First stop band for sound in a laminate of three layers

Longitudinal waves cross an infinite laminate of period 1, obeying −(p u′)′ = λ w u with λ = (2πν)². Its layers have thicknesses d = 0.2, 0.7 and 0.1, moduli p = 5, 1 and 50, and densities w = 8, 8 and 5. Bound the frequencies ν₁ and ν₂ at the edges of the first gap.

Bounds are rounded outwards (lower ones down, upper ones up). Percentages come from the printed numbers, and those after “at least” are rounded down.

The edges are the two lowest antiperiodic eigenvalues λⱼ = 1/xⱼ, and by Hadamard's theorem the period's transfer matrix has (2 + tr T)/4 = Π(1 − λxⱼ). A layer with r = d/p, m = wd and φ² = λrm multiplies (u, pu′) by [[cos φ, r sin φ/φ], [−λm sin φ/φ, cos φ]]. The running product T is a power series with exact rational coefficients, shown here cut short and rounded:

through layer | r | m | T₁₁ | T₁₂ | T₂₁ | T₂₂
1 | 0.04 | 1.6 | 1 − 0.032λ + 0.00017067λ² | 0.04 − 0.00042667λ | −1.6λ + 0.017067λ² | 1 − 0.032λ + 0.00017067λ²
2 | 0.7 | 5.6 | 1 − 3.112λ + 1.4468λ² | 0.74 − 0.55856λ | −7.2λ + 6.9909λ² | 1 − 2.216λ + 0.85189λ²
3 | 0.002 | 0.5 | 1 − 3.1269λ + 1.4624λ² | 0.742 − 0.56336λ | −7.7λ + 8.5506λ² | 1 − 2.5865λ + 1.1323λ²

The full, unrounded product has
(2 + tr T)/4 ≈ 1 − 1.42835 λ + 0.64868017 λ² − 0.11522251 λ³ + 0.010840249 λ⁴ − 0.00063073990 λ⁵ + …

The xⱼ are the Green's operator's eigenvalues, all positive, and Newton's identities give its traces sₙ = Σ xⱼⁿ:
s₁ = Σr Σm/4 = 0.742×7.7/4 = 1.42835
s₂ ≈ 1.42835 s₁ − 0.64868017 × 2 ≈ 0.74282338
s₃ ≈ 1.42835 s₂ − 0.64868017 s₁ + 0.11522251 × 3 ≈ 0.48013698
s₄ ≈ 1.42835 s₃ − 0.64868017 s₂ + 0.11522251 s₁ − 0.010840249 × 4 ≈ 0.32516594
s₅ ≈ 1.42835 s₄ − 0.64868017 s₃ + 0.11522251 s₂ − 0.010840249 s₁ + 0.00063073990 × 5 ≈ 0.22625544

Since x₁ ≤ s₁, ν₁ ≥ 0.133 (Lyapunov, Krein). The ratio sₙ/sₙ₋₁ bounds x₁ from below, being a weighted mean of the xⱼ. Likewise the roots of (s₃ − xs₂)(s₅ − xs₄) = (s₄ − xs₃)² are Ritz values, and bound x₁ and x₂ from below. From these s₂ to s₅, x² − 1.084864x + 0.2634776 ≈ 0, so x₁ ≥ 0.71780 and x₂ ≥ 0.367. Each leaves less of s₅ for the other: x₁⁵ + x₂⁵ ≤ s₅, with x₂ ≤ x₁, gives x₁ ≤ 0.73846 and x₂ ≤ 0.514. The exact traces confirm all four. Without rounding, in terms of ν = 1/(2π√x), and ending at other traces, against a true gap of about 0.051825 (uncertified, from the roots of 2 + tr T):

last trace | ν₁ | ν₂ | share of the gap proved
1 | ≥ 0.133 | ≥ 0.188 | none
2 | [0.171, 0.221] | ≥ 0.203 | none
3 | [0.179, 0.198] | ≥ 0.206 | 15.4%
4 | [0.1831, 0.1924] | [0.210, 0.460] | 34.0%
5 | [0.1852, 0.1879] | [0.222, 0.263] | 65.8%
6 | [0.18606, 0.18637] | [0.2339, 0.2412] | 91.7%
7 | [0.186170, 0.186199] | [0.2373, 0.2385] | 98.6%
8 | [0.1861800, 0.1861827] | [0.23790, 0.23808] | 99.8%
9 | [0.1861810, 0.1861813] | [0.237990, 0.238016] | 99.97%

Nine traces take 12 ms and forbid 0.1861813 < ν < 0.237990, a band 24% as wide as its central frequency. By their upper bounds, the two edges supply at least 51% and 31% of s₁, and 81% and 18% of s₃. The travel time is Σ√(rm) ≈ 0.253 + 1.98 + 0.0316, so Bragg's condition gives ν ≈ 0.221, inside the gap.